Ising model on the star lattice, with J₁, J₂, J₄, J₅ and J₆

The infinite star lattice has sites (0,−5), (−5,0), (5,0), (3,1), (1,3), (0,5), repeated with periods (4,4) and (−4,8), with metric R² = x² + xy + y². Each site has a spin σ = ±1, and H = Σ J σᵢσⱼ, counting each pair once, with couplings labelled by symmetry class.

class | R² | example | pairs per site
1 | 3 | (5,0) to (3,1) | 1
2 | 4 | (3,1) to (1,3) | 1/2
4 | 25 | (5,0) to (0,5) | 1
5 | 27 | (7,0) to (1,3) | 1
6 | 28 | (5,0) to (−1,4) | 1

Bound the ground-state energy per site, E₀, for (J₁, J₂, J₄, J₅, J₆) = (5, 2, 1, −1, −1), (−3, −3, 2, 3, 1), (−20, −12, −5, 22, 22), (12, −3, 5, 2, −1) and (6, 2, −5, 7, −1).

With spatial averages C = ⟨σᵢσⱼ⟩, the energy per site is E = J₁C₁ + (1/2)J₂C₂ + J₄C₄ + J₅C₅ + J₆C₆. An inequality that holds in every state of a small cluster can be averaged over all the cluster's symmetry images. That makes it a linear constraint on these moments in any configuration, periodic or not. Below, a, b, c, … are the values on a cluster's sites, in order, and brackets give the classes of their pairs. Each step adds a constraint that the last optimum violates, and minimizes E again. The steps were picked from a wider search, with the final certificate known.

For (5, 2, 1, −1, −1), E = 5C₁ + C₂ + C₄ − C₅ − C₆. Term by term, E ≥ −9 at the moments (C₁, C₂, C₄, C₅, C₆) = (−1, −1, −1, 1, 1).
On the equilateral triangle a (4,−1), b (5,0), c (3,1) [all pairs in class 1], ⟨(a+b+c)²⟩ = 3 + 6C₁ ≥ 1, as the sum is odd, so L₁ = 1 + 3C₁ ≥ 0. It was −2 at the last optimum; now linear programming gives E ≥ −17/3 at (−1/3, −1, −1, 1, 1).
On the right triangle a (4,−1), b (5,0), c (0,5) [ab in class 1; bc in 4; ac in 6], (b+c−a)² ≥ 1 gives L₂ = 1 − C₁ + C₄ − C₆ ≥ 0. It was −2/3; now E ≥ −5 at (−1/3, −1, −1, 1, 1/3).
On a (1,3), b (7,0), c (5,0), d (0,5) [da in 1; bc in 2; cd in 4; ab in 5], one of a = b, b ≠ c, c ≠ d, d ≠ a must fail. Their failure rates obey (1 − C₅)/2 + (1 + C₂)/2 + (1 + C₄)/2 + (1 + C₁)/2 ≥ 1, or L₃ = 2 + C₁ + C₂ + C₄ − C₅ ≥ 0. It was −4/3; now E ≥ −13/3 at (−1/3, −1, −1/3, 1/3, 1).
On the parallelogram a (5,0), b (−1,4), c (1,3), d (3,1) [bc, da in 1; cd in 2; ab in 6], one of a = b, b ≠ c, c ≠ d, d ≠ a must fail. Their failure rates obey (1 − C₆)/2 + 2(1 + C₁)/2 + (1 + C₂)/2 ≥ 1, or L₄ = 2 + 2C₁ + C₂ − C₆ ≥ 0. It was −2/3, but (−1/3, −1/3, −1/3, 1, 1) still reaches −13/3.
On a (3,1), b (−3,4), c (−5,0), d (1,−4), e (4,−1) [ea in 1; ab, de in 5; bc, cd in 6], one of a = b, b = c, c = d, d = e, e ≠ a must fail. Their failure rates obey 2(1 − C₅)/2 + 2(1 − C₆)/2 + (1 + C₁)/2 ≥ 1, or L₅ = 3 + C₁ − 2C₅ − 2C₆ ≥ 0. It was −4/3; now E ≥ −37/9 at (−1/3, −5/9, −5/9, 5/9, 7/9).
The certificate is E + 37/9 = (23/18)L₁ + (1/3)L₂ + (2/3)L₃ + (1/3)L₄ + (1/6)L₅, in which no term is negative. From above, a search of periodic cells suggests σ = −1 only where 7x + y ≡ 1, 2, 3, 5, 9, 10, 18, 19, 23 mod 24 (36-site cell). Per cell 24 of 36, 14 of 18, 28 of 36, 8 of 36 and 4 of 36 pairs are antiparallel, which matches the optimum, so E₀ = −37/9.
Relative to the ordering energy (a uniformly random configuration’s energy minus this one’s), 37/9, the gap went 119%, 38%, 22%, 5.4%, 5.4%, 0, and dropping one constraint reopens it to 58% (L₁), 5.4% (L₂), 22% (L₃), 5.4% (L₄) or 5.4% (L₅). For general couplings the multipliers are (12J₁ − 11J₂ + 14J₄ + 4J₅ + 2J₆)/36 on L₁, (4J₄ + 2J₅ − J₂ − 2J₆)/6 on L₂, (J₂ + 2J₄ − 2J₅ + 2J₆)/6 on L₃, (J₂ − J₄ + J₅ − J₆)/3 on L₄ and (−J₂ − 2J₄ − 4J₅ − 2J₆)/12 on L₅. Varying J₄ alone, the proof holds for 1/2 ≤ J₄ ≤ 2. Above 2 the structure is beaten by σ = −1 only at (3,−4), (−1,−3), (4,−1), (5,0), (−4,1), (1,3), (−3,4), (7,5), (0,7), with periods (12,0), (0,12) (18-site cell), with moments (−1/3, −1, −1, −1/3, 1/3).

For (−3, −3, 2, 3, 1), E = −3C₁ − (3/2)C₂ + 2C₄ + 3C₅ + C₆. With L₁ to L₅, E ≥ −21/2 at (1, 1, −1, −1, −1).
On (4,−3), (7,0), (1,3) [all pairs in class 5], (a+b+c)² ≥ 1 gives L₆ = 1 + 3C₅ ≥ 0. It was −2; now E ≥ −17/2 at (1, 1, −1, −1/3, −1).
On a (5,0), b (3,1), c (1,3), d (0,5) [ab, cd in 1; bc in 2; da in 4], one of a = b, b = c, c = d, d ≠ a must fail. Their failure rates obey 2(1 − C₁)/2 + (1 − C₂)/2 + (1 + C₄)/2 ≥ 1, or L₇ = 2 − 2C₁ − C₂ + C₄ ≥ 0. It was −2; now E ≥ −11/2 at (1, −1, −1, −1/3, −1).
On a (1,3), b (−1,4), c (5,0), d (7,0) [ab in 1; cd in 2; da in 5; bc in 6], one of a = b, b ≠ c, c ≠ d, d ≠ a must fail. Their failure rates obey (1 − C₁)/2 + (1 + C₆)/2 + (1 + C₂)/2 + (1 + C₅)/2 ≥ 1, or L₈ = 2 − C₁ + C₂ + C₅ + C₆ ≥ 0. It was −4/3, but (5/9, −1/9, −1, −1/3, −1) still reaches −11/2.
On the sites of L₂, (a+b+c)² ≥ 1 gives L₉ = 1 + C₁ + C₄ + C₆ ≥ 0. It was −4/9; now E ≥ −16/3 at (2/3, 0, −2/3, −1/3, −1).
On the parallelogram a (5,0), b (3,1), c (1,3), d (−1,4) [ab, cd in 1; bc in 2; da in 6], one of a = b, b = c, c = d, d ≠ a must fail. Their failure rates obey 2(1 − C₁)/2 + (1 − C₂)/2 + (1 + C₆)/2 ≥ 1, or L₁₀ = 2 − 2C₁ − C₂ + C₆ ≥ 0. It was −1/3; now E ≥ −21/4 at (2/3, −1/6, −5/6, −1/3, −5/6).
On a (−5,5), b (−5,0), c (1,−4), d (4,−1), e (0,5) [ab, ea in 4; cd in 5; bc, de in 6], one of a ≠ b, b ≠ c, c ≠ d, d ≠ e, e ≠ a must fail. Their failure rates obey 2(1 + C₄)/2 + 2(1 + C₆)/2 + (1 + C₅)/2 ≥ 1, or L₁₁ = 3 + 2C₄ + C₅ + 2C₆ ≥ 0. It was −2/3; now E ≥ −5 at (7/9, −2/9, −2/3, −1/3, −2/3).
The certificate is E + 5 = (7/8)L₆ + (5/4)L₇ + (1/4)L₁₀ + (3/8)L₁₁. Take σ = −1 only at (1,−9), (−1,−8), (0,−7), (0,−5), (−1,−3), (−3,−1), (4,−1), (−5,0), (5,0), (−4,1), (3,1), (−11,3), (1,3), (8,3), (9,4), (11,4), (−12,5), (0,5), (7,5), (0,7), (1,8), (−1,9), (5,12), (7,12), with periods (−8,16), (20,8) (48-site cell). Per cell 8 of 48, 12 of 24, 40 of 48, 32 of 48 and 40 of 48 pairs are antiparallel, and the moments are (2/3, 0, −2/3, −1/3, −2/3), so E₀ = −5.
Relative to the ordering energy, 5, the gap went 110%, 70%, 10%, 10%, 6.7%, 5.0%, 0, and dropping one constraint reopens it to 35% (L₆), 17% (L₇), 3.3% (L₁₀) or 5.0% (L₁₁). The simpler choice of σ = −1 only where x − y ≡ 1, 2, 4, 5, 7, 8 mod 18 (18-site cell) has moments (5/9, 1/3, −5/9, −1/3, −5/9), so the certificate's nonzero term is L₁₁ = 4/9, and it lies (3/8)·(4/9) = 1/6 above the lower bound.

For (−20, −12, −5, 22, 22), E = −20C₁ − 6C₂ − 5C₄ + 22C₅ + 22C₆. With L₁ to L₁₁, E ≥ −403/9 at (5/9, −1/9, 1, −1/3, −1).
On the sites of L₂, (a−b+c)² ≥ 1 gives L₁₂ = 1 − C₁ − C₄ + C₆ ≥ 0. It was −14/9; now E ≥ −109/3 at (1/3, 1/3, −1/3, −1/3, −1).
On a (−3,4), b (−4,3), c (0,5), d (4,−1), e (1,−4), f (−5,0) [ab in 1; de in 5; bc, cd, ef, fa in 6], one of a = b, b ≠ c, c ≠ d, d ≠ e, e ≠ f, f ≠ a must fail. Their failure rates obey (1 − C₁)/2 + 4(1 + C₆)/2 + (1 + C₅)/2 ≥ 1, or L₁₃ = 4 − C₁ + C₅ + 4C₆ ≥ 0. It was −2/3; now E ≥ −173/5 at (11/15, −1/5, −7/15, −1/3, −11/15).
On a (7,0), b (8,1), c (4,−1), d (0,5), e (1,3) [ab, de in 1; ea in 5; bc, cd in 6], one of a = b, b ≠ c, c ≠ d, d = e, e ≠ a must fail. Their failure rates obey 2(1 − C₁)/2 + 2(1 + C₆)/2 + (1 + C₅)/2 ≥ 1, or L₁₄ = 3 − 2C₁ + C₅ + 2C₆ ≥ 0. It was −4/15; now E ≥ −311/9 at (5/9, 1/9, −1/3, −1/3, −7/9).
The certificate is E + 311/9 = (115/18)L₆ + 6L₁₀ + 5L₁₂ + (8/3)L₁₃ + (1/6)L₁₄. Take σ = +1 only at (1,−16), (8,−9), (0,−5), (1,−4), (3,−4), (−1,−3), (−8,−1), (−7,0), (19,0), (−16,1), (−9,1), (3,1), (8,1), (1,3), (8,3), (−1,4), (9,4), (0,5), (7,5), (−7,7), (−9,8), (−8,9), (−3,11), (1,15), with periods (12,12), (−12,24) (54-site cell). Per cell 12 of 54, 12 of 27, 36 of 54, 36 of 54 and 48 of 54 pairs are antiparallel, which matches the optimum, so E₀ = −311/9.
Relative to the ordering energy, 311/9, the gap went 30%, 5.1%, 0.13%, 0, and dropping one constraint reopens it to 37% (L₆), 10% (L₁₀), 19% (L₁₂), 5.1% (L₁₃) or 0.13% (L₁₄). As C₆ = −7/9 − (1/18)L₆ + (1/3)L₁₃ − (1/6)L₁₄, any configuration within ε of E₀ has −7/9 − ε ≤ C₆ ≤ −7/9 + (1/8)ε.

For (12, −3, 5, 2, −1), E = 12C₁ − (3/2)C₂ + 5C₄ + 2C₅ − C₆. With L₁ to L₁₄, E ≥ −23/2 at (−1/3, 1, −1, −1/3, 1/3).
On a (5,0), b (7,0), c (1,3), d (0,5) [cd in 1; ab in 2; da in 4; bc in 5], one of a = b, b ≠ c, c ≠ d, d ≠ a must fail. Their failure rates obey (1 − C₂)/2 + (1 + C₅)/2 + (1 + C₁)/2 + (1 + C₄)/2 ≥ 1, or L₁₅ = 2 + C₁ − C₂ + C₄ + C₅ ≥ 0. It was −2/3; now E ≥ −21/2 at (−1/3, 1/3, −1, −1/3, 1/3).
On (5,0), (3,1), (0,5) [ab in 1; bc in a further class 3, with R² = 13; ac in 4], (a+b+c)² ≥ 1 gives 1 + C₁ + C₄ + C₃ ≥ 0. On a (4,−1), b (5,0), c (7,0), d (3,1), e (1,3) [ab, ad, bd in 1; bc, de in 2; ac, ae, be, cd in 3; ce in 5], ⟨(a+b−c+d−e)²⟩ = 5 + 6C₁ − 4C₂ + 2C₅ − 8C₃ ≥ 1, so 2 + 3C₁ − 2C₂ + C₅ − 4C₃ ≥ 0. Adding these two with weights 4 and 1 cancels C₃ and leaves L₁₆ = 6 + 7C₁ − 2C₂ + 4C₄ + C₅ ≥ 0. It was −4/3; now E ≥ −19/2 at (−1/3, −1/3, −1, −1/3, 1/3).
The certificate is E + 19/2 = (31/12)L₁ + L₂ + (5/12)L₆ + (3/4)L₁₆ + (1 + C₄). Take σ = −1 only where 4x − y ≡ 1, 4, 5, 7, 8, 11, 19, 20, 23, 37, 40, 41 mod 48 (24-site cell). Per cell 16 of 24, 8 of 12, 24 of 24, 16 of 24 and 8 of 24 pairs are antiparallel, which matches the optimum, so E₀ = −19/2.
Relative to the ordering energy, 19/2, the gap went 21%, 11%, 0, and dropping one constraint reopens it to 16% (L₁), 7.0% (L₂), 8.8% (L₆) or 11% (L₁₆). For general couplings the multipliers are (4J₁ + 7J₂ − 4J₆)/12 on L₁, −J₆ on L₂, (J₂ + 4J₅)/12 on L₆, −J₂/4 on L₁₆ and J₂ + J₄ + J₆ on (1 + C₄). Varying J₅ alone, the proof holds for J₅ ≥ 3/4. Below 3/4 the structure is beaten by σ = −1 only where x − y ≡ 1, 2, 3 mod 8 (12-site cell), with moments (−1/3, 1/3, −1, 1, 1/3).

For (6, 2, −5, 7, −1), E = 6C₁ + C₂ − 5C₄ + 7C₅ − C₆. With L₁ to L₁₆, E ≥ −32/3 at (−1/3, −1, 1, −1/3, 1/3).
On the sites of L₂, (a+b−c)² ≥ 1 gives L₁₇ = 1 + C₁ − C₄ − C₆ ≥ 0. It was −2/3; now E ≥ −10 at (−1/3, −1, 1, −1/3, −1/3).
On a (5,0), b (0,5), c (1,3), d (3,1) [bc, da in 1; cd in 2; ab in 4], one of a = b, b ≠ c, c ≠ d, d ≠ a must fail. Their failure rates obey (1 − C₄)/2 + 2(1 + C₁)/2 + (1 + C₂)/2 ≥ 1, or L₁₈ = 2 + 2C₁ + C₂ − C₄ ≥ 0. It was −2/3; now E ≥ −28/3 at (−1/3, −1/3, 1, −1/3, −1/3).
On a (4,−3), b (4,−1), c (5,0), d (7,0), e (1,3), f (−1,4), g (0,5), add these lines, whose means follow the arrows:
  3bc + 2(ef + eg + fg) → 9C₁
  ab + cd → 2C₂
  −2(bf + cg) → −4C₄
  ad + ae + de → 3C₅
  −2(bg + cf) → −4C₆
  ac + bd − (be + ce) → 0, in class 3
Over 2⁷ states the least sum is −6, so L₁₉ = 6 + 9C₁ + 2C₂ − 4C₄ + 3C₅ − 4C₆ ≥ 0. It was −4/3; now E ≥ −26/3 at (−1/3, 1/3, 1, −1/3, −1/3).
The certificate is E + 26/3 = (5/6)L₁ + (11/6)L₆ + L₁₂ + (1/2)L₁₉ + 2(1 − C₄). Take σ = −1 only where y ≡ 0, 1, 5, 7, 11, 12 mod 16 (24-site cell). Per cell 16 of 24, 4 of 12, 0 of 24, 16 of 24 and 16 of 24 pairs are antiparallel, which matches the optimum, so E₀ = −26/3.
Relative to the ordering energy, 26/3, the gap went 23%, 15%, 7.7%, 0, and dropping one constraint reopens it to 11% (L₁), 40% (L₆), 3.8% (L₁₂) or 7.7% (L₁₉). As C₆ = −1/3 + (1/3)L₁ + L₁₂ − (1 − C₄), any configuration within ε of E₀ has −1/3 − (1/2)ε ≤ C₆ ≤ −1/3 + ε.

The searches whose results were kept took 0.6 s.